Raising a lower bound a few operators at a time: one N–O π bond and two lone pairs of the molecule CCCN=O

The molecule C₃H₇NO (SMILES CCCN=O, with its heavy atoms numbered from the left). Its heavy atoms lie in the xy plane. Bond lengths in Å: N–O 1.21. We keep 6 electrons in 4 atom-centred combinations of RHF/6-31G orbitals, and freeze the other 34. They are 1 = sp(N), 2 = pz(N), 3 = pz(O), 4 = p(O).

Let a_p and b_p remove an up and a down electron from orbital p, and E_pq = a_p†a_q + b_p†b_q. Then H = Σ h_pq E_pq + ½ Σ (pq|rs) (E_pq E_rs − δ_qr E_ps) is defined by these rounded integrals, with h_pq = h_qp and (pq|rs) = (qp|rs) = (rs|pq). Any others are set to zero. That can drop small repulsion integrals. With that and the rounding, this H is only a model of the active space. Energies are in millihartree.
h11 = −2963, h22 = −2816, h33 = −3118, h44 = −3133, h14 = −111, h23 = −111
(11|11) = 808, (11|22) = 661, (11|33) = 334, (11|44) = 336, (22|22) = 736, (22|33) = 375, (22|44) = 367, (33|33) = 797, (33|44) = 717, (44|44) = 797
(12|12) = 85, (14|14) = 2, (23|23) = 5, (34|34) = 40
(11|23) = −17, (22|14) = 3, (22|23) = −15, (33|14) = 2, (33|23) = −14, (44|14) = 2, (44|23) = −12
(12|13) = −5, (12|34) = 2

E₀ is the lowest energy of this finite-basis H for N↑ = 3 up and N↓ = 3 down electrons. Write u_p = a_p†a_p and d_p = b_p†b_p for the occupations. ⟨H⟩ is linear in the moments, the expectation values of normal-ordered products, which make up the reduced density matrices (RDMs). As H is real, we can take the state to be real, so that a product and its adjoint have the same moment. We also average every state over exchanging up and down, so that ⟨d1⟩ = ⟨u1⟩ and so on. Minimizing ⟨H⟩ over all values of the moments that meet a chosen set of necessary conditions is a semidefinite program, and gives a lower bound (the variational 2-RDM method, or bootstrap).

The N-representability conditions that we impose are:
- Sum rules: ⟨(N↑ − 3)X⟩ = ⟨(N↓ − 3)X⟩ = 0, where X is 1, a_p†a_q or b_p†b_q.
- Box bounds: a product of occupations has a moment between 0 and 1, and any other moment is within ±0.5.
- ⟨A†A⟩ ≥ 0 for each single operator A that is a product of one or two creators or annihilators.
- The square O†O has ⟨O†O⟩ ≥ 0 for every real combination O of the operators in a chosen basis, so that their moment matrix ⟨A†B⟩ is positive semidefinite. It has a block for each way of changing N↑ and N↓, up to exchanging them: a†a (with b†b and 1), a†b, aa, ba, a†a†, a†b†, a and a†. Complete blocks give the P (pair), Q (hole pair) and G (particle–hole) conditions. With only two holes, Q alone would already be exact.

This H is small enough to diagonalize, so we do that first. To make a trial state, we take the main kets of the exact lowest state, and optimize and round their amplitudes. This trial state, which we don't normalize, gives an upper bound. In its kets, pq creates the singlet pair a_p†b_q† + a_q†b_p†, and pp creates a_p†b_p†.
ψ = 100|11 23 44⟩ + 83|11 33 44⟩ + 45|11 22 44⟩ − 9|22 33 44⟩ − 3|11 22 33⟩ − 3|14 22 33⟩
Its energy is U ≈ −10996.542, and its correlation energy, counted from the determinant of its most occupied natural orbitals, is 47. The orbitals hold 1.99, 0.84, 1.17 and 2.00 electrons. By the gap we mean U minus the lower bound, and by a gain or loss a rise or fall of the lower bound. We also solve with complete blocks beforehand, and use that bound and E₀ to judge our progress and decide when to stop.

We start with an empty basis. The bound is then −11639.

At each step we look for single operators or small groups that would rule out the current minimizer, and shortlist them, mainly by cheap estimates that use ψ. We try each candidate by solving again, and keep the one that raises the bound most per operator. Those that we show or work through are picked afterwards: the winner, and a sample that favours large gains and violations. Choices are made before rounding, and ties or very near ties are broken arbitrarily. Gains, losses and computed bounds follow from the rounded gaps, so a very small gain or loss shows as zero. Moments, matrix entries, weights and other diagnostics are each rounded from unrounded values, so they can disagree in the last digits, or show as zero when small. Numbers are computed in floating point unless they are called proved. Proved bounds are rounded outwards, and the windows between them come from the printed numbers, as do percentages. By the minimizer we mean the optimal moments, taken near their analytic centre if they aren't unique.

In tables, O combines the new operators, and perhaps some already in the basis, so that its square has a negative average at the minimizer.

Steps 1 to 3, showing only what we keep:
step | gap | add | O | ⟨O†O⟩ | in ψ | gain
1 | 642 | a1†, a4† | a1† + a4† | −1.0 | <0.01 | 159
2 | 483 | a1†b1†, a2†b2† | a1†b1† + a2†b2† | −1.0 | 0.19 | 85
3 | 398 | a3†b3†, a4†b4† | a3†b3† + a4†b4† | −1.0 | 0.06 | 47

The dual solution is a certificate: it writes ⟨H⟩ as the bound plus nonnegative terms, such as weighted squares. A term's slack is its value in ψ, so the slacks add up to the gap and show where the bound, or ψ, falls short. In a tight certificate, an operator's square can therefore have a large weight only if the operator nearly annihilates ψ. A certificate's split into squares isn't unique, so squares that we quote in different places can come from different splits.

Step 4. The gap is 351. We try 23 candidates, and show 10.
Terms with most slack, taking at most one from each block: 170(0.5 + ⟨a1†b2†b1a2⟩) has 85; the square of a3†b3† + 0.8 a2†b2† + 0.39 a1†b1† + 0.07 a4†b4† with weight 121 has 49; 80(0.5 + ⟨a3†b4†b3a4⟩) has 40.
(a) The minimizer has ⟨a2†b3†b2a3⟩ = −0.5 (0.34 in ψ; coefficient 10 in ⟨H⟩, counting every term with this moment), ⟨u3⟩ = 1 (0.59 in ψ), ⟨a1†b4†b3a2⟩ = −0.5 (−0.01 in ψ; coefficient 8 in ⟨H⟩), ⟨u1⟩ = 0.86, ⟨u2⟩ = 0.64, ⟨u4⟩ = 0.5, ⟨u1d4⟩ = 0.5, ⟨u2d3⟩ = 0.64 and ⟨a1†b4†b2a3⟩ = 0. For O = a2†b3† + 0.7 a3†b2† + 0.6 a1†b4†,
⟨O†O⟩ = 1.49[1 − ⟨u2⟩ − ⟨u3⟩ + ⟨u2d3⟩] + 0.36[1 − ⟨u1⟩ − ⟨u4⟩ + ⟨u1d4⟩] + 1.4⟨a2†b3†b2a3⟩ + 1.2⟨a1†b4†b3a2⟩ + 0.84⟨a1†b4†b2a3⟩ = 0.00 + 0.05 − 0.70 − 0.60 + 0.00 = −1.25, against 1.0 in ψ.
Adding a1†b4†, a2†b3† and a3†b2† would constrain ⟨a2†a3⟩, ⟨a1†b1†b3a2⟩, ⟨a2†b3†b2a3⟩, ⟨d2a2†a3⟩ and 3 more, whose box-bound terms have slack 13 + 9 + 8 + 4 + 10 = 44. They gain 21, and separately they gain 2, 10 and 10.
(b) The minimizer has ⟨a1†b2†b1a2⟩ = −0.5 (0.00 in ψ; coefficient 170 in ⟨H⟩), ⟨u1d1⟩ = 0.71 and ⟨u2d2⟩ = 0.29. For O = a1†b1 − 0.8 a2†b2,
⟨O†O⟩ = [⟨u1⟩ − ⟨u1d1⟩] + 0.64[⟨u2⟩ − ⟨u2d2⟩] + 1.6⟨a1†b2†b1a2⟩ = 0.15 + 0.22 − 0.80 = −0.43, against 0.22 in ψ.
Adding a1†b1 and a2†b2 would constrain ⟨a1†b2†b1a2⟩, whose box-bound term has slack 85. They gain 45.
(c) The minimizer has ⟨a2†a3⟩ = 0.5. For O = a3† + 0.7 a2†,
⟨O†O⟩ = [1 − ⟨u3⟩] + 0.49[1 − ⟨u2⟩] − 1.4⟨a2†a3⟩ = 0.00 + 0.18 − 0.70 = −0.52, against 0.082 in ψ.
Adding a2† and a3† would constrain ⟨a2†a3⟩, whose box-bound term has slack 13. They gain 37, though neither helps alone.
Gains from other candidates: a1†a2 and b1†b2 → 41; a3†a2 and u3 → 34; b2†b1 and b3†b1 → 37; b2†b4 and b3†b4 → 37; a2†b3† → 10; a2†b3† and a3†b2† → 15; a3†b2† → 10.
We keep a1†b1 and a2†b2.

Step 5. The gap is 306. We try 23 candidates, and show 13.
Slack in each block or other part of the certificate, leaving out any that rounds to zero: box bounds 147, single operators 82, a†b 22, a†b† 54, a† 1.
(a) The minimizer has ⟨u3⟩ = 1 (0.59 in ψ), ⟨u2⟩ = 0.69 (0.42 in ψ) and ⟨a2†a3⟩ = 0.5. For O = a3† + 0.7 a2†,
⟨O†O⟩ = [1 − ⟨u3⟩] + 0.49[1 − ⟨u2⟩] − 1.4⟨a2†a3⟩ = 0.00 + 0.15 − 0.70 = −0.55, against 0.082 in ψ.
Adding a2† and a3† would constrain ⟨a2†a3⟩, whose box-bound term has slack 13. They gain 70, though neither helps alone.
(b) The minimizer has ⟨a1†b2†b1a3⟩ = 0.5 (0.00 in ψ; coefficient −20 in ⟨H⟩), ⟨u2d3⟩ = 0.69 (0.35 in ψ), ⟨u1⟩ = 0.81 and ⟨u1d1⟩ = 0.63. For O = a3†b2 + 0.8 a1†b1,
⟨O†O⟩ = [⟨u2⟩ − ⟨u2d3⟩] + 0.64[⟨u1⟩ − ⟨u1d1⟩] − 1.6⟨a1†b2†b1a3⟩ = 0.00 + 0.12 − 0.80 = −0.68, against 0.070 in ψ.
Adding a3†b2 would constrain ⟨a1†b2†b1a3⟩ and ⟨d2a2†a3⟩, whose box-bound terms have slack 10 + 4 = 14. It gains 15.
(c) The minimizer has ⟨a1†b1†b3a2⟩ = 0.5 (0.03 in ψ; coefficient −20 in ⟨H⟩) and ⟨a1†b4†b3a2⟩ = −0.5 (−0.01 in ψ; coefficient 8 in ⟨H⟩). For A = a3†b2†, B = a1†b1† and C = a4†b1†,
⟨A†A⟩ = 1 − ⟨u2⟩ − ⟨u3⟩ + ⟨u2d3⟩ = 0
⟨A†B⟩ = ⟨a1†b1†b3a2⟩ = 0.5, ⟨B†B⟩ = 1 − 2⟨u1⟩ + ⟨u1d1⟩ = 0
⟨A†C⟩ = ⟨a1†b4†b3a2⟩ = −0.5, ⟨B†C⟩ = −⟨a1†a4⟩ + ⟨d1a1†a4⟩ = 0.20, ⟨C†C⟩ = 1 − ⟨u1⟩ − ⟨u4⟩ + ⟨u1d4⟩ = 0.19
So O = A − 0.8B + 0.7C has ⟨O†O⟩ = −1.6, against 0.28 in ψ.
Adding a3†b2† and a4†b1† would constrain ⟨a2†a3⟩, ⟨a1†b1†b3a2⟩, ⟨d2a2†a3⟩, ⟨d1a1†a4⟩ and 2 more, whose box-bound terms have slack 13 + 9 + 4 + 4 + 6 = 36. They gain 16, and separately they gain 9 and 2.
Gains from other candidates: a2†a4 and a3†a4 → 66; a3†a2 and u4 → 28; b2†b1 and b3†b1 → 66; b2†b4 and b3†b4 → 66; a3†b3 → 4; a1†b4† and a2†b3† → 16; a1†b4†, a2†b3† and a3†b2† → 21; a2†b3† → 9; a2†b3† and a3†b2† → 14; a3†b2† → 9.
We keep a2† and a3†. The operator a2† + 1.2 a3† puts an electron into the bonding combination of pz(N) and pz(O), φ2 + 1.2φ3 (where φ_p is orbital p), which already holds 0.95 up electrons. So its square averages to only 0.12 in ψ, against 0.58 for a2† alone. The new certificate has a2† in the square of a2† + 0.99 a3†, with weight 344.

Step 6. The gap is 235.5. We try 23 candidates, and show 6.
Terms with most slack: the square of a3†b3† + 0.66 a2†b2† + 0.18 a1†b1† + 0.07 a4†b4† with weight 137 has 46; 80(0.5 + ⟨a3†b4†b3a4⟩) has 40.
The off-diagonal moments that lower the minimizer's energy most, relative to ψ, are ⟨a3†b4†b3a4⟩ = −0.5 (0.00 in ψ; coefficient 80 in ⟨H⟩), ⟨a2†a3⟩ = 0.49 (0.44 in ψ; coefficient −444 in ⟨H⟩) and ⟨d2a2†a3⟩ = 0.5 (0.16 in ψ; coefficient −60 in ⟨H⟩).
The minimizer has ⟨a1†b1†b3a2⟩ = 0.5 (0.03 in ψ; coefficient −20 in ⟨H⟩), ⟨u1⟩ = 0.99, ⟨u2⟩ = 0.51, ⟨u3⟩ = 0.50, ⟨u1d1⟩ = 0.98 and ⟨u2d3⟩ = 0.5. For O = a1†b1† − 0.6 a3†b2†,
⟨O†O⟩ = [1 − 2⟨u1⟩ + ⟨u1d1⟩] + 0.36[1 − ⟨u2⟩ − ⟨u3⟩ + ⟨u2d3⟩] − 1.2⟨a1†b1†b3a2⟩ = 0.00 + 0.18 − 0.60 = −0.42, against 0.090 in ψ.
Adding a3†b2† would constrain ⟨a1†b1†b3a2⟩, ⟨d2a2†a3⟩ and ⟨d3a2†a3⟩, whose box-bound terms have slack 9 + 4 + 2 = 15. It gains 10.0.
Other candidates:
add | O | ⟨O†O⟩ | in ψ | gain
a1†a2, b1†b2 | a1†a2 + b1†b2 | −0.12 | 0.006 | 6.0
a4†a3, b4†b3 | a4†a3 + b4†b3 | −1.0 | <0.01 | 39.7
a3†b2 | a1†b1 + a3†b2 | −1.0 | 0.07 | 14.9
a1†b4†, a2†b3† | a1†b1† − a1†b4† − 0.7 a2†b3† | −2.2 | 0.12 | 17.8
a1†b4†, a4†b1† | a1†b1† − a1†b4† − a4†b1† | −3.0 | 0.01 | 6.0
We keep a4†a3 and b4†b3. Since a4†a3 puts an electron into the nearly full p(O), it nearly annihilates ψ, and its square averages to only 0.0006 there. The new certificate has a4†a3 in the square of a4†a3 + b4†b3, with weight 40, and its cross terms with a4†a3 supply all of the coefficient 80 of ⟨a3†b4†b3a4⟩ in ⟨H⟩.

Step 7. The gap is 195.8. We try 24 candidates, and show 9.
The minimizer has ⟨a1†a3†a4a2⟩ = −0.5 (0.00 in ψ; coefficient 8 in ⟨H⟩), ⟨u2⟩ = 0.51, ⟨u3⟩ = 0.50, ⟨u1u2⟩ = 0.5 and ⟨u3u4⟩ = 0.5. For O = a1†a2 + a4†a3,
⟨O†O⟩ = [⟨u2⟩ − ⟨u1u2⟩] + [⟨u3⟩ − ⟨u3u4⟩] + 2⟨a1†a3†a4a2⟩ = 0.01 + 0.00 − 1.00 = −0.99, against less than 0.01 in ψ.
Adding a1†a2 gains 8.0.
Other candidates:
add | O | ⟨O†O⟩ | in ψ | gain
a1†a2, b1†b2, b3†b4 | a4†a3 + 0.9 a1†a2 + 0.9 b1†b2 + 0.7 b3†b4 | −2.9 | 0.19 | 22.3
b1†b2 | a4†a3 + b1†b2 | −1.0 | <0.01 | 8.0
b2†b1 | a4†a3 + 0.6 b2†b1 | −0.42 | 0.20 | 7.8
a3†b2 | a1†b1 + a3†b2 | −1.0 | 0.07 | 14.9
a4†b4 | a1†b1 − a4†b4 | −1.0 | <0.01 | 2.0
a1†b4†, a2†b3†, a4†b1† | a1†b1† − a1†b4† − 0.8 a4†b1† − 0.6 a2†b3† | −3.6 | 0.07 | 19.8
a3†b2† | a1†b1† − 0.6 a3†b2† | −0.43 | 0.090 | 10.1
a4†b1† | a1†b1† − a4†b1† | −1.0 | <0.01 | 4.0
We keep a3†b2, which moves an electron from pz(N) to pz(O) and flips its spin. The new certificate has a3†b2 in the square of a3†b2 + 0.21 a1†b1 + 0.13 a2†b2, with weight 47, and its cross terms with a3†b2 supply all of the coefficient −20 of ⟨a1†b2†b1a3⟩ in ⟨H⟩.

Step 8. The gap is 180.9. We try 24 candidates, and show 8.
Slack by part: box bounds 47, single operators 44, a†b 7, a†b† 44, a† 39.
The minimizer has ⟨u3a1†a4⟩ = 0.5 (0.00 in ψ; coefficient 8 in ⟨H⟩), ⟨u3⟩ = 0.51, ⟨u1u3⟩ = 0.49 and ⟨u3u4⟩ = 0.5. For O = b1†b3 + b4†b3,
⟨O†O⟩ = [⟨u3⟩ − ⟨u1u3⟩] + [⟨u3⟩ − ⟨u3u4⟩] − 2⟨u3a1†a4⟩ = 0.02 + 0.01 − 1.00 = −0.97, against less than 0.01 in ψ.
Adding b1†b3 gains 1.9. The new minimizer satisfies this square mainly by moving ⟨u3a1†a4⟩ from 0.5 to 0.01.
Other candidates:
add | O | ⟨O†O⟩ | in ψ | gain
b1†b2 | a4†a3 + b1†b2 | −1.0 | <0.01 | 8.0
a1†a4†, a2†a3† | a1†a4† + a2†a3† | −1.0 | 0 | 4.0
a1†b4†, a2†b3† | a1†b1† − a1†b4† − 0.7 a2†b3† | −2.1 | 0.12 | 102.2
a2†b3† | a1†b1† − 0.6 a2†b3† | −0.43 | 0.090 | 94.7
a2†b3†, a3†b2† | a1†b1† − 0.7 a2†b3† − 0.7 a3†b2† | −1.4 | 0.59 | 101.6
a3†b2† | a1†b1† − 0.6 a3†b2† | −0.43 | 0.090 | 94.7
a4†b1† | a1†b1† − a4†b1† | −1.0 | <0.01 | 3.9
We keep a2†b3†, which puts a pair into pz(N) and pz(O). The operator a2†b3† + 0.8 a2†b2† puts an electron into the bonding combination of pz(O) and pz(N), φ3 + 0.8φ2, which already holds 0.95 down electrons. So its square averages to only 0.039 in ψ, against 0.34 for a2†b3† alone. The new certificate has a2†b3† in the square of a2†b2† + 0.74 a2†b3† − 0.03 a1†b1† + …, with weight 467, and its cross terms with a2†b3† supply all of the coefficient −20 of ⟨a1†b1†b3a2⟩ in ⟨H⟩.

Step 9. The gap is 86.2. We try 22 candidates, and show 12.
Terms with most slack: the square of a2†b2 + 0.82 a3†b2 − 0.73 a1†b1 with weight 195 has 27; the square of a3†b3† + 0.35 a2†b2† + 0.22 a2†b3† + 0.07 a1†b1† + … with weight 264 has 24.
(a) The minimizer has ⟨a1†a4†a3a2⟩ = −0.5 (0.00 in ψ; coefficient 8 in ⟨H⟩), ⟨u1⟩ = 0.87, ⟨u2⟩ = 0.58, ⟨u3⟩ = 0.67, ⟨u4⟩ = 0.88, ⟨u1u4⟩ = 0.75 and ⟨u2u3⟩ = 0.25. For O = a1†a4† + a2†a3†,
⟨O†O⟩ = [1 − ⟨u1⟩ − ⟨u4⟩ + ⟨u1u4⟩] + [1 − ⟨u2⟩ − ⟨u3⟩ + ⟨u2u3⟩] + 2⟨a1†a4†a3a2⟩ = 0.00 + 0.00 − 1.00 = −1.00, against 0 in ψ.
Adding a1†a4† and a2†a3† would constrain ⟨a1†a4†a3a2⟩, whose box-bound term has slack 4. They gain 4.0.
(b) The minimizer has ⟨a1†b3†b4a2⟩ = −0.5 (0.00 in ψ; coefficient 8 in ⟨H⟩), ⟨u1u2⟩ = 0.45 and ⟨u3u4⟩ = 0.55. For O = a4†a3 + b1†b2,
⟨O†O⟩ = [⟨u3⟩ − ⟨u3u4⟩] + [⟨u2⟩ − ⟨u1u2⟩] + 2⟨a1†b3†b4a2⟩ = 0.12 + 0.13 − 1.00 = −0.75, against 0.004 in ψ.
Adding b1†b2 would constrain ⟨a1†a3†a4a2⟩ and ⟨a1†b3†b4a2⟩, whose box-bound terms have slack 4 + 4 = 8. It gains 8.0.
(c) The minimizer has ⟨a1†b4†b3a2⟩ = −0.5 (−0.01 in ψ; coefficient 8 in ⟨H⟩), ⟨u1d4⟩ = 0.75 (1.00 in ψ) and ⟨u2d3⟩ = 0.45. For O = a1†b4† + 0.8 a2†b3†,
⟨O†O⟩ = [1 − ⟨u1⟩ − ⟨u4⟩ + ⟨u1d4⟩] + 0.64[1 − ⟨u2⟩ − ⟨u3⟩ + ⟨u2d3⟩] + 1.6⟨a1†b4†b3a2⟩ = 0.00 + 0.13 − 0.80 = −0.67, against 0.20 in ψ.
Adding a1†b4† would constrain ⟨d1a1†a4⟩ and ⟨a1†b4†b3a2⟩, whose box-bound terms have slack 4 + 4 = 8. It gains 7.5.
Gains from other candidates: a1†a2 → 8.0; a1†a2, a3†a4 and b1†b2 → 27.9; a1†a2 and b1†b2 → 20.0; a1†a3 → 1.5; a2†b3 → 16.2; a3†b3 → 4.9; a4†b2 and a4†b3 → 7.0; a4†b4 → 1.5; a3†b2† → 6.9.
We keep a2†b3, which moves an electron from pz(O) to pz(N) and flips its spin. The operator a2†b3 − 1.2 a2†b2 takes an electron from the antibonding combination of pz(O) and pz(N), φ3 − 1.2φ2, which holds only 0.05 down electrons. So its square averages to only 0.047 in ψ, against 0.24 for a2†b3 alone. The new certificate has a2†b3 in the square of a1†b1 − 0.99 a2†b2 − 0.6 a3†b2 + 0.45 a2†b3, with weight 103, and its cross terms with a2†b3 supply −91 of the coefficient −444 of ⟨a2†a3⟩ in ⟨H⟩.

Step 10. The gap is 70.0. We try 22 candidates, and show 9.
add | O | ⟨O†O⟩ | in ψ | gain
a1†a2 | a1†a2 + 0.8 a4†a3 + 0.8 b4†b3 | −1.4 | <0.01 | 7.9
a2†a1 | a2†a1 + 0.9 a4†a3 + 0.9 b4†b3 | −1.5 | 0.56 | 7.9
b1†b2 | b1†b2 + 0.8 a4†a3 + 0.8 b4†b3 | −1.4 | <0.01 | 7.9
b2†b1 | b2†b1 + 0.9 a4†a3 + 0.9 b4†b3 | −1.5 | 0.56 | 7.9
a3†b1, a4†b2 | a3†b1 − a4†b2 | −1.0 | 0.39 | 4.0
a1†a3†, a2†a4† | a1†a3† + a2†a4† | −1.0 | 0 | 4.0
a1†a4†, a2†a3† | a1†a4† + a2†a3† | −1.0 | 0 | 4.0
a1†b4† | a1†b4† + a2†b3† | −1.0 | 0.32 | 7.1
a3†b2† | a2†b3† + a3†b2† | −1.0 | 1.4 | 5.1
We keep a1†a2, which moves an electron from pz(N) to sp(N). Since a1†a2 puts an electron into the nearly full sp(N), it nearly annihilates ψ, and its square averages to only 0.0031 there. The new certificate has a1†a2 in the square of a4†a3 + b4†b3 + 0.1 a1†a2, with weight 40, and its cross terms with a1†a2 supply all of the coefficient 8 of ⟨a1†b3†b4a2⟩ in ⟨H⟩.

Step 11. The gap is 62.1. We try 22 candidates.
As a check, we then solve for each operator not yet in block a†a, with these gains: the constant → 0.0; u1 → 0.0; a1†a3 → 1.1; a1†a4 → 0.0; a2†a1 → 7.9; u2 → 0.0; a2†a3 → 0.0; a2†a4 → 0.0; a3†a1 → 0.0; a3†a2 → 0.0; u3 → 0.0; a3†a4 → 2.7; a4†a1 → 0.0; a4†a2 → 0.0; u4 → 0.0; d1 → 0.0; b1†b2 → 1.2; b1†b3 → 1.2; b1†b4 → 0.0; b2†b1 → 7.9; d2 → 0.0; b2†b3 → 0.0; b2†b4 → 0.0; b3†b1 → 0.0; b3†b2 → 0.0; d3 → 0.0; b3†b4 → 2.7; b4†b1 → 0.0; b4†b2 → 0.0; d4 → 0.0.
And for each not yet in block a†b: a1†b2 → 0.0; a1†b3 → 0.0; a1†b4 → 0.9; a2†b1 → 0.0; a2†b4 → 0.0; a3†b1 → 0.0; a3†b3 → 5.2; a3†b4 → 0.0; a4†b1 → 2.3; a4†b2 → 0.0; a4†b3 → 0.0; a4†b4 → 1.1.
The best of these is also the best of our candidates. We keep b2†b1, which moves an electron from sp(N) to pz(N).

Step 12. The gap is 54.2. We try 23 candidates, and show 10.
Terms with most slack: the square of a3†b3† + 0.35 a2†b2† + 0.27 a2†b3† + 0.13 a1†b1† + … with weight 306 has 23; the square of a3†b2 + 0.85 a2†b2 − 0.27 a1†b1 − 0.14 a2†b3 with weight 407 has 11.
(a) The minimizer has ⟨d2a1†a4⟩ = −0.5 (0.00 in ψ; coefficient 12 in ⟨H⟩), ⟨u2⟩ = 0.66 (0.42 in ψ), ⟨a1†a4⟩ = 0.23 (0.00 in ψ; coefficient −444 in ⟨H⟩), ⟨u1⟩ = 0.84, ⟨u4⟩ = 0.68, ⟨u1d2⟩ = 0.50 and ⟨u2d4⟩ = 0.66. For O = a1†b2† + 0.8 a4†b2†,
⟨O†O⟩ = [1 − ⟨u1⟩ − ⟨u2⟩ + ⟨u1d2⟩] + 0.64[1 − ⟨u2⟩ − ⟨u4⟩ + ⟨u2d4⟩] + 1.6[⟨d2a1†a4⟩ − ⟨a1†a4⟩] = 0.00 + 0.20 − 1.17 = −0.97, against 0 in ψ.
Adding a1†b2† and a4†b2† gains 2.9, though neither helps alone.
(b) The minimizer has ⟨a2†b3†b2a3⟩ = −0.5 (0.34 in ψ; coefficient 10 in ⟨H⟩), ⟨u3⟩ = 0.82, ⟨u2d2⟩ = 0.32 and ⟨u3d3⟩ = 0.64. For O = a3†b3 − 0.9 a2†b2,
⟨O†O⟩ = [⟨u3⟩ − ⟨u3d3⟩] + 0.81[⟨u2⟩ − ⟨u2d2⟩] + 1.8⟨a2†b3†b2a3⟩ = 0.18 + 0.28 − 0.90 = −0.44, against 1.2 in ψ.
Adding a3†b3 gains 5.2.
Gains from other candidates: a1†a3 → 1.1; b1†b3 → 1.1; a4†b1 → 2.2; b1a1, b4a1 and b1a4 → 2.5; a1†b4† → 3.1; a3†b2† → 5.1; a4†b1† → 3.1; a4†b2† and a4†b3† → 9.6.
We keep a3†b3, which flips the spin in pz(O). The operator a3†b3 + 0.8 a2†b3 puts an electron into the bonding combination of pz(O) and pz(N), φ3 + 0.8φ2, which already holds 0.95 up electrons. So its square averages to only 0.039 in ψ, against 0.34 for a3†b3 alone. The new certificate has a3†b3 in the square of a3†b3 + 0.71 a2†b3 − 0.07 a3†b2 − 0.05 a2†b2, with weight 99, and its cross terms with a3†b3 supply all of the coefficient 10 of ⟨a2†b3†b2a3⟩ in ⟨H⟩.

If a square averages to −v at the minimizer, forcing it up to zero should raise the bound by about kv²/2, where k is its stiffness. A new operator often gains more than that, since it allows other squares too. One extra solve gives the stiffness of every square: 1/k = gᵀ(∇²Φ)⁻¹g, where g is the gradient of that average with respect to the independent moments, and Φ = −μ Σ log det is the interior-point solver's barrier, summed over the blocks and scalar inequalities, at the central path's point with μ = gap/200. These estimates can be a poor guide, so we leave them out at steps where box bounds account for much of the gap, and out of a step's table, or its set of worked examples, if that has an estimate far above the gap.

Step 13. The gap is 49.0. We try 23 candidates, and show 8.
add | lowest eigenvector of the enlarged matrix | eigenvalue −v | eigenvector's square in ψ | k | kv²/2 | gain
a1†a4, d1, b1†b4 | 0.7 a1†a4 + 0.6 b1†b4 − 0.4 d1 | −0.54 | 0.13 | 92 | 13 | 3.3
b1†b3 | 0.7 b1†b3 + 0.6 b4†b3 + 0.3 a4†a3 − 0.2 a1†a2 + … | −0.35 | 0.001 | 10 | 0.6 | 1.0
a4†b1 | 0.8 a1†b1 + 0.6 a4†b1 − 0.2 a2†b2 + 0.1 a2†b3 + … | −0.32 | 0.001 | 23 | 1.2 | 2.1
a4†b4 | 0.6 a1†b1 − 0.6 a4†b4 + 0.4 a3†b3 + 0.2 a2†b3 + … | −0.38 | 0.041 | 8.9 | 0.6 | 11.0
b1a1, b4a1, b1a4 | 0.6 b4a1 + 0.6 b1a4 − 0.5 b1a1 | −0.45 | 1.0 | 80 | 8.1 | 2.6
a1†b4† | 0.7 a1†b4† − 0.6 a1†b1† − 0.3 a4†b4† + 0.04 a2†b3† | −0.29 | 0.001 | 62 | 2.6 | 3.0
a4†b1† | 0.7 a4†b1† − 0.6 a1†b1† − 0.3 a4†b4† | −0.29 | 0.003 | 63 | 2.6 | 3.0
a4†b2†, a4†b3† | 0.8 a4†b3† + 0.6 a4†b2† | −0.36 | 0 | 1200 | 78 | 9.7
We keep a4†b4, which flips the spin in p(O). The new certificate has a4†b4 in the square of a3†b3 + 0.56 a2†b3 − 0.56 a3†b2 − 0.55 a4†b4 + …, with weight 63, and its cross terms with a4†b4 supply 69 of the coefficient 80 of ⟨a3†b4†b3a4⟩ in ⟨H⟩.

Step 14. The gap is 38.0. We try 23 candidates, and show 10.
add | eigenvector | −v | in ψ | k | kv²/2 | gain
a1†a4, d1, d2 | 0.7 a1†a4 + 0.5 d2 − 0.5 d1 | −0.50 | 0.13 | 110 | 14 | 3.7
a3†a1 | 0.5 a4†a3 + 0.5 b4†b3 + 0.5 b2†b1 − 0.3 a3†a1 + … | −0.015 | 0.14 | 19 | <0.1 | 0.0
b2†b4 | 0.6 b2†b1 + 0.5 a4†a3 + 0.5 b4†b3 − 0.4 b2†b4 + … | −0.059 | 0.29 | 30 | 0.1 | 0.2
b3†b1 | 0.6 b2†b1 + 0.5 b3†b1 + 0.4 a4†a3 + 0.4 b4†b3 + … | −0.071 | 0.040 | 5.8 | <0.1 | 0.0
a4†b1 | 0.8 a1†b1 + 0.6 a4†b1 − 0.2 a2†b2 + 0.1 a2†b3 + … | −0.33 | <0.001 | 17 | 0.9 | 2.3
a4†b2, a4†b3 | 0.8 a4†b2 − 0.6 a4†b3 | −0.34 | 0.001 | 1200 | 69 | 8.9
a1†a3†, a3†a4† | 0.7 a1†a3† + 0.7 a3†a4† | −0.29 | 0 | 89 | 3.7 | 1.2
a1†b4† | 0.7 a1†b4† − 0.6 a1†b1† + 0.2 a2†b3† − 0.2 a4†b4† + … | −0.33 | 0.007 | 49 | 2.7 | 3.2
a2†b4†, a3†b4† | 0.8 a3†b4† + 0.6 a2†b4† | −0.34 | 0 | 1200 | 69 | 9.0
a4†b1† | 0.7 a4†b1† − 0.7 a1†b1† − 0.2 a4†b4† + … | −0.31 | 0.002 | 64 | 3.1 | 3.2
We keep a2†b4† and a3†b4†.

Step 15. The gap is 29.04. We try 27 candidates, and show 11.
Slack by part: box bounds 8.0, single operators 0.1, a†a 1.4, a†b 8.2, a†b† 10.9, a† 0.4.
Terms with most slack: the square of a3†b3† + 0.7 a2†b2† + 0.65 a2†b3† + 0.18 a1†b1† + … with weight 231 has 11; the square of a3†b2 + 0.75 a2†b2 − 0.62 a2†b3 − 0.54 a3†b3 + … with weight 225 has 8; 8.0(0.5 − ⟨d1a1†a4⟩) has 4.0.
(a) The minimizer has ⟨d1a1†a4⟩ = 0.5 (0.00 in ψ; coefficient 0 in ⟨H⟩), ⟨u1⟩ = 0.85 (1.00 in ψ), ⟨u1d1⟩ = 0.69 and ⟨u1d4⟩ = 0.59. For O = a1†b1 + 0.9 a4†b1,
⟨O†O⟩ = [⟨u1⟩ − ⟨u1d1⟩] + 0.81[⟨u1⟩ − ⟨u1d4⟩] − 1.8⟨d1a1†a4⟩ = 0.16 + 0.21 − 0.90 = −0.53, against less than 0.001 in ψ.
Adding a4†b1 gains 2.40.
(b) The minimizer has ⟨u3⟩ = 0.77 (0.59 in ψ), ⟨a3†b4†b3a4⟩ = −0.13 (0.00 in ψ; coefficient 80 in ⟨H⟩), ⟨u3d4⟩ = 0.51 (0.59 in ψ) and ⟨u4⟩ = 0.74. For O = a3†b4† + a4†b3†,
⟨O†O⟩ = 2[1 − ⟨u3⟩ − ⟨u4⟩ + ⟨u3d4⟩] + 2⟨a3†b4†b3a4⟩ = 0.00 − 0.26 = −0.26, against 0 in ψ.
Adding a4†b3† gains 9.43.
(c) The minimizer has ⟨d1a1†a4⟩ = 0.5 (0.00 in ψ; coefficient 0 in ⟨H⟩) and ⟨u1d4⟩ = 0.59 (1.00 in ψ). For A = a1†b1† and B = a4†b1†,
⟨A†A⟩ = 1 − 2⟨u1⟩ + ⟨u1d1⟩ = 0.00
⟨A†B⟩ = −⟨a1†a4⟩ + ⟨d1a1†a4⟩ = 0.30, ⟨B†B⟩ = 1 − ⟨u1⟩ − ⟨u4⟩ + ⟨u1d4⟩ = 0
So O = A − B has ⟨O†O⟩ = −0.60, against 0.005 in ψ.
Adding a4†b1† gains 3.20.
Gains from other candidates: u2, b1†b4 and d3 → 2.95; a3†a4 → 0.18; b4†b2 → 0.00; a1†b2 and a1†b3 → 18.75; a1†b4 → 1.32; a1†a3† and a3†a4† → 1.20; a1†b4† → 3.20; a2†b1† → 2.78.
We keep a4†b3†, which puts a pair into pz(O) and p(O).

Step 16. The gap is 19.61. We try 28 candidates, and show 12.
Terms with most slack: the square of a3†b3† + 0.69 a2†b3† + 0.63 a2†b2† + 0.26 a1†b1† + … with weight 234 has 5; 8.0(0.5 − ⟨d1a1†a4⟩) has 4.0.
(a) The minimizer has ⟨d1a2†a3⟩ = 0.11 (0.44 in ψ; coefficient −68 in ⟨H⟩), ⟨u1d3⟩ = 0.74 (0.58 in ψ), ⟨u2⟩ = 0.61, ⟨u3⟩ = 0.75, ⟨u1d2⟩ = 0.48 and ⟨a2†a3⟩ = 0.29. For O = a1†b3 − 0.7 a1†b2,
⟨O†O⟩ = [⟨u3⟩ − ⟨u1d3⟩] + 0.49[⟨u2⟩ − ⟨u1d2⟩] − 1.4[⟨a2†a3⟩ − ⟨d1a2†a3⟩] = 0.010 + 0.064 − 0.252 = −0.178, against 0.005 in ψ.
Adding a1†b2 and a1†b3 gains 9.74, though neither helps alone.
(b) The minimizer has ⟨d2a1†a4⟩ = −0.5 (0.00 in ψ; coefficient 12 in ⟨H⟩), ⟨a1†a4⟩ = 0.17 (0.00 in ψ; coefficient −444 in ⟨H⟩), ⟨u1⟩ = 0.87, ⟨u4⟩ = 0.78 and ⟨u2d4⟩ = 0.61. For O = a2†b1† + 0.8 a2†b4†,
⟨O†O⟩ = [1 − ⟨u1⟩ − ⟨u2⟩ + ⟨u1d2⟩] + 0.64[1 − ⟨u2⟩ − ⟨u4⟩ + ⟨u2d4⟩] + 1.6[⟨d2a1†a4⟩ − ⟨a1†a4⟩] = 0.00 + 0.14 − 1.07 = −0.93, against 0 in ψ.
Adding a2†b1† would constrain ⟨d2a1†a4⟩, whose box-bound term has slack 2.0. It gains 2.67.
(c) The minimizer has ⟨u2⟩ = 0.61 (0.42 in ψ) and ⟨a1†a4⟩ = 0.17 (0.00 in ψ; coefficient −444 in ⟨H⟩). For A = a1†a2† and B = a2†a4†,
⟨A†A⟩ = 1 − ⟨u1⟩ − ⟨u2⟩ + ⟨u1u2⟩ = 0
⟨A†B⟩ = ⟨a1†a4⟩ − ⟨u2a1†a4⟩ = 0.33, ⟨B†B⟩ = 1 − ⟨u2⟩ − ⟨u4⟩ + ⟨u2u4⟩ = 0
So O = A − B has ⟨O†O⟩ = −0.66, against 0 in ψ.
Adding a1†a2† and a2†a4† gains 1.31.
Gains from other candidates: a1†a4, u3 and d2 → 3.06; a1†a4 and d2 → 0.86; a2†a1 → 1.13; u2, b1†b4 and d3 → 3.06; a4†a2 → 0.00; b3†b4 → 0.47; a4†b1 → 3.05; a1†b4† → 3.42; a4†b1† → 3.31.
We keep a1†b2 and a1†b3.

Step 17. The gap is 9.87. We try 33 candidates, and show 10.
Off the diagonal, the energy is lowered most by ⟨a1†a4⟩ = 0.015 (0.001 in ψ; coefficient −444 in ⟨H⟩), ⟨d2a1†a4⟩ = −0.5 (0.00 in ψ; coefficient 12 in ⟨H⟩) and ⟨u2a1†a4⟩ = −0.47 (0.00 in ψ; coefficient 12 in ⟨H⟩).
add | O | ⟨O†O⟩ | in ψ | gain
a1†a3 | a1†a3 + a4†a3 | −1.0 | <0.01 | 1.94
a4†a1, d1, d2 | a4†a1 + 0.7 d2 − 0.5 d1 | −1.0 | 0.17 | 5.12
b1†b3 | b1†b3 + b4†b3 | −1.0 | <0.01 | 1.95
a1†b4 | a1†b1 + a1†b4 | −0.95 | 0.005 | 3.84
a4†b1 | a1†b1 + a4†b1 | −1.0 | 0 | 3.96
a4†b2 | a1†b2 − a4†b2 | −1.0 | 0.01 | 1.99
a1†a2†, a2†a4† | a1†a2† − a2†a4† | −1.0 | 0 | 1.94
a1†b4† | a1†b1† − a1†b4† | −1.0 | <0.01 | 4.12
a2†b1† | a2†b1† + a2†b4† | −1.0 | 0 | 2.05
a4†b1† | a1†b1† − a4†b1† | −1.0 | <0.01 | 3.93
We keep a1†b4†, which puts a pair into sp(N) and p(O). To see why a1†b4† and a2†b3† go together, note that a1†b4†|14 22 33⟩ = a2†b3†|11 23 44⟩. These kets have amplitudes −3 and 100 in ψ, so they cancel in a1†b4† + 0.03 a2†b3†. Its square averages to 0 in ψ, against 0.00031 for a1†b4† alone. The new certificate has a1†b4† in the square of a1†b4† − 0.04 a1†b1† + 0.02 a2†b3† + …, with weight 145, and its cross terms with a1†b4† supply 5.8 of the coefficient 8 of ⟨a1†b4†b3a2⟩ in ⟨H⟩.

Step 18. The gap is 5.75. We try 33 candidates, and show 6.
add | O | ⟨O†O⟩ | in ψ | gain
a1†a3 | a1†a3 + a4†a3 | −1.0 | <0.01 | 1.94
u2, b4†b1 | b4†b1 + 0.7 u2 | −0.45 | 0.21 | 1.59
b1†b3 | b1†b3 + b4†b3 | −1.0 | <0.01 | 1.99
b3†b1 | b4†b3 + 0.5 b2†b1 + 0.5 b3†b1 | −0.051 | 0.029 | 0.21
a4†b3 | a1†b3 + a4†b3 | −1.0 | <0.01 | 1.95
a1†a3†, a3†a4† | a1†a3† + a3†a4† | −1.0 | 0 | 1.93
We keep b1†b3, which moves an electron from pz(O) to sp(N). The operator b1†b3 + 2.4 b4†b3 puts an electron into the combination of orbitals φ1 + 2.4φ4, which already holds 1.00 down electrons. So its square averages to only 0.00072 in ψ, against 0.0031 for b1†b3 alone. The new certificate has b1†b3 in the square of b4†b3 + 0.16 b2†b1 + 0.14 b1†b3 − 0.12 a1†a2, with weight 15.

With 26 operators added, the bound is −11000.30 and the gap is 3.76. We stop here to keep the program small.

Gains from completing one block: a†a → 3.75; a†b → 3.63; aa → 0.00; ba → 0.92; a†a† → 0.67; a†b† → 3.63.
Completing every block, which gives all of P, Q and G, would leave a gap of 0.009. Adding the T1 and T2 conditions as well, ⟨O†O + OO†⟩ ≥ 0 for every cubic O, would leave 0.009.

For a proof in whole numbers, we take the conditions that we chose, and leave out operators or split blocks wherever that loses little. We then search for whole numbers near their sum-of-squares certificate for 4⟨H⟩, by lattice reduction and simulated annealing. Each Gram matrix Z below is given by its lower triangle. It is positive semidefinite, since in Gaussian elimination every pivot is positive, and so Σ Z_AB ⟨A†B⟩ ≥ 0.

b4†b3: 93
b1†b3: 8 24
a1†a2: 16 −14 23
a4†a3: 30 0 16 21
b2†b1: 16 0 4 5 3
Pivots: 93, 23, 10, 2.8, 0.02

a3†b2: 1594
a2†b2: 1028 744
a1†b1: −246 −340 456
a2†b3: −432 −362 272 264
a3†b3: −48 −20 0 57 53
a4†b4: −8 0 −8 8 11 3
Pivots: 1594, 81, 12, 32, 0.06, 0.41

a1†b3: 503
a1†b2: −323 210
Pivots: 503, 2.6

a4†b4†: 2507
a1†b1†: 8 2158
a3†b3†: 160 0 1596
a2†b2†: 0 336 −412 1479
a2†b3†: 0 −40 356 1005 1004
a1†b4†: −8 −24 0 0 11 474
Pivots: 2507, 2158, 1586, 1320, 0.28, 288

a3†b4†: 3165
a4†b3†: 141 242
a2†b4†: 363 0 43
Pivots: 3165, 236, 0.26

a1†: 844
a4†: 800 761
Pivots: 844, 2.7

Single squares, with |O|² = O†O: 4532|a3†a4†|² + 1759|a1†b2†|²
Sum rules: (N↑ − 3)(−7810 + 2185 u1 + 48 a1†a4 + 2449 u2 − 192 a2†a3 + 511 u3 + 487 u4 + 1530 d1 + 48 b1†b4 + 2209 d2 − 918 b2†b3 + 1645 d3 + 684 d4)
Subtract the averages of all these from 4⟨H⟩. For example, these coefficients of 4⟨H⟩ split as follows:
⟨a2†a3⟩: −1776 = −1466 (a†b) − 3448 (a†b†) + 3138 (sum rules)
⟨u1a2†a3⟩: −192 = −192 (sum rules)
⟨d1a2†a3⟩: −272 = 646 (a†b) − 918 (sum rules)
⟨u4a2†a3⟩: −192 = −192 (sum rules)
⟨d4a2†a3⟩: −192 = 726 (a†b†) − 918 (sum rules)
The remainder is −43994 − 16⟨d3a1†a4⟩, which by the box bounds is at least −44002.
So E₀ ≥ −44002/4. The computed bound was −11000.30, so this shorter proof gives up 0.20.

With the trial state, we have proved −11000.50 ≤ E₀ ≤ −10996.54, a window of 3.96, or 8.4% of ψ's correlation energy. Our earlier diagonalization gave E₀ ≈ −10996.55, so the lower bound is off by 3.95 and the upper by 0.01.